Barta and Temple with polynomials for a Coulomb-plus-quadratic potential in a disc

(a) A particle in the unit disc, with ψ = 0 on the boundary, has H = −∇² + V with V = −1/r − 20r² (ħ²/2m = 1). E₀ is its lowest energy with angular momentum ℓ = 1. Enclose E₀.
(b) As in (a), with V = −3/r − 20r².
(c) As in (a), with V = −6/r − 20r².

Bounds are rounded outwards (lower ones down, upper ones up), the second level without V is rounded down, and energy variances are rounded up. Gaps and percentages come from the rounded numbers as printed.

(a) Writing ψ = re^(iθ)f(r) makes f a radial function in 4 dimensions, with ∇²f = f″ + 3f′/r and weight r³.

If f > 0 inside, Barta's inequality gives E₀ ≥ inf U, where U = Hf/f.

For f = (1 − r)(1 + r/2) = 1 − r/2 − r²/2, Hf = 1/(2r) + 9/2 + r/2 − 20r² + 10r³ + 10r⁴, and
  r(1 − r)(2 + r)(U − 57/16) = 1 + 15r/8 + 73r²/16 − 583r³/16 + 20r⁴ + 20r⁵ = r(r − 5/8)²(12 + 45r + 20r²) + (127/64)(r − 90/127)² + 7/2032 ≥ 0
so E₀ ≥ 57/16 > 3.562.

Without V the second level of this sector is j² > 49, with j the second zero of the Bessel function of order 1. As for hydrogen, −(1/20)∇² − 1/r ≥ −(1/3)²/(1/20) = −20/9, which leaves 19/20 of the kinetic energy. As
  V + 1/r + 20 = 20 − 20r² = 20(1 − r²) ≥ 0
H's second level is E₁ ≥ 931/20 − 20/9 − 20 > 24 = ρ. If E₁ ≥ ρ, then (H − E₀)(H − ρ) ≥ 0, so a state of mean energy η < ρ and variance σ² gives Temple's bounds η − σ²/(ρ − η) ≤ E₀ ≤ η.

For f = 1 − 2r² + r³, (H − 6)f = −1/r + 10 − 13r − 9r² − 6r³ + 40r⁴ − 20r⁵. Averaging over the normalized measure, ⟨rⁿ⟩ = 4/(n + 4). Then
  ‖f‖² = ⟨1 − 4r² + 2r³ + 4r⁴ − 4r⁵ + r⁶⟩ = 1 − 8/3 + 8/7 + 2 − 16/9 + 2/5 = 31/315
  (f, (H − 6)f) = ⟨−1/r + 10 − 11r − 30r² + 30r³ + 45r⁴ − 17r⁵ − 86r⁶ + 80r⁷ − 20r⁸⟩ = −4/3 + 10 − 44/5 − 20 + 120/7 + 45/2 − 68/9 − 172/5 + 320/11 − 20/3 = −151/6930
  ‖(H − 6)f‖² = ⟨1/r² − 20/r + 126 − 242r + r² + 34r³ + 1077r⁴ − 1332r⁵ − 164r⁶ − 120r⁷ + 1840r⁸ − 1600r⁹ + 400r¹⁰⟩ = 2 − 80/3 + 126 − 968/5 + 2/3 + 136/7 + 1077/2 − 592 − 328/5 − 480/11 + 1840/3 − 6400/13 + 800/7 = 12119/30030
so η = 6 + (−151/6930)/(31/315) = 3941/682 and σ² = (12119/30030)/(31/315) − (151/682)² < 4.06. Thus E₀ ≥ 3941/682 − 4.06/(24 − 3941/682) > 5.555.

So 5.555 ≤ E₀ ≤ 5.779, a gap of 1.5% of the kinetic energy (14.9). Numerically (uncertified) E₀ ≈ 5.7083. On the same scale the lower bounds 3.562 and 5.555 miss it by 14% and 1.0%, and the upper by 0.47%.

(b) For f = (1 − r)(1 − r/6) = 1 − 7r/6 + r²/6, Hf = 1/(2r) + 13/6 − r/2 − 20r² + 70r³/3 − 10r⁴/3, and
  r(6 − r)(1 − r)(U + 2/5) = 3 + 77r/5 − 29r²/5 − 598r³/5 + 140r⁴ − 20r⁵ = (r − 7/10)²[r²(112 − 20r) + 47r + 128/25] + (307/625 − 231r/500) ≥ 0
so E₀ ≥ −2/5 = −0.4.

As for hydrogen, −(1/6)∇² − 3/r ≥ −1²/(1/6) = −6, which leaves 5/6 of the kinetic energy. As
  V + 3/r + 20 = 20 − 20r² = 20(1 − r²) ≥ 0
H's second level is E₁ ≥ 245/6 − 6 − 20 > 14 = ρ.

For f = 1 − 2r² + r³, (H − 2)f = −3/r + 14 − 9r − 19r² − 2r³ + 40r⁴ − 20r⁵. Averaging over the normalized measure, ⟨rⁿ⟩ = 4/(n + 4). Then
  ‖f‖² = ⟨1 − 4r² + 2r³ + 4r⁴ − 4r⁵ + r⁶⟩ = 1 − 8/3 + 8/7 + 2 − 16/9 + 2/5 = 31/315
  (f, (H − 2)f) = ⟨−3/r + 14 − 3r − 50r² + 30r³ + 69r⁴ − 35r⁵ − 82r⁶ + 80r⁷ − 20r⁸⟩ = −4 + 14 − 12/5 − 100/3 + 120/7 + 69/2 − 140/9 − 164/5 + 320/11 − 20/3 = −151/6930
  ‖(H − 2)f‖² = ⟨9/r² − 84/r + 250 − 138r − 439r² + 46r³ + 1637r⁴ − 1204r⁵ − 1156r⁶ + 600r⁷ + 1680r⁸ − 1600r⁹ + 400r¹⁰⟩ = 18 − 112 + 250 − 552/5 − 878/3 + 184/7 + 1637/2 − 4816/9 − 2312/5 + 2400/11 + 560 − 6400/13 + 800/7 = 33133/90090
so η = 2 + (−151/6930)/(31/315) = 1213/682 and σ² = (33133/90090)/(31/315) − (151/682)² < 3.69. Thus E₀ ≥ 1213/682 − 3.69/(14 − 1213/682) > 1.47.

So 1.47 ≤ E₀ ≤ 1.78, a gap of 2.1% of the kinetic energy (14.8). Numerically (uncertified) E₀ ≈ 1.762. On the same scale the lower bounds −0.40 and 1.47 miss it by 15% and 2.0%, and the upper by 0.12%.

(c) For f = (1 − r)(1 − r + r²/2) = 1 − 2r + 3r²/2 − r³/2, Hf = −3r/2 − 17r² + 40r³ − 30r⁴ + 10r⁵, and
  (1 − r)(2 − 2r + r²)(U + 15/2) = 15 − 33r − 23r²/2 + 145r³/2 − 60r⁴ + 20r⁵ = (r − 3/4)²[20r(r − 3/4)² + 12517/704 + 5r] + (8427/704)(r − 137/212)² ≥ 0
so E₀ ≥ −15/2 = −7.5.

As for hydrogen, −(1/3)∇² − 6/r ≥ −2²/(1/3) = −12, which leaves 2/3 of the kinetic energy. As
  V + 6/r + 20 = 20 − 20r² = 20(1 − r²) ≥ 0
H's second level is E₁ ≥ 98/3 − 12 − 20 > 0 = ρ.

For f = 1 − 3r/2 + r²/2, (H + 4)f = −3/(2r) + 9 − 9r − 18r² + 30r³ − 10r⁴. Averaging over the normalized measure, ⟨rⁿ⟩ = 4/(n + 4). Then
  ‖f‖² = ⟨1 − 3r + 13r²/4 − 3r³/2 + r⁴/4⟩ = 1 − 12/5 + 13/6 − 6/7 + 1/8 = 29/840
  (f, (H + 4)f) = ⟨−3/(2r) + 45/4 − 93r/4 + 105r³/2 − 64r⁴ + 30r⁵ − 5r⁶⟩ = −2 + 45/4 − 93/5 + 30 − 32 + 40/3 − 2 = −1/60
  ‖(H + 4)f‖² = ⟨9/(4r²) − 27/r + 108 − 108r − 333r² + 894r³ − 396r⁴ − 900r⁵ + 1260r⁶ − 600r⁷ + 100r⁸⟩ = 9/2 − 36 + 108 − 432/5 − 222 + 3576/7 − 198 − 400 + 504 − 2400/11 + 100/3 = 251/2310
so η = −4 + (−1/60)/(29/840) = −130/29 and σ² = (251/2310)/(29/840) − (14/29)² < 2.92. Thus E₀ ≥ −130/29 − 2.92/(130/29) > −5.14.

So −5.14 ≤ E₀ ≤ −4.48, a gap of 4.4% of the kinetic energy (14.9). Numerically (uncertified) E₀ ≈ −4.510. On the same scale the lower bounds −7.50 and −5.14 miss it by 20% and 4.2%, and the upper by 0.20%.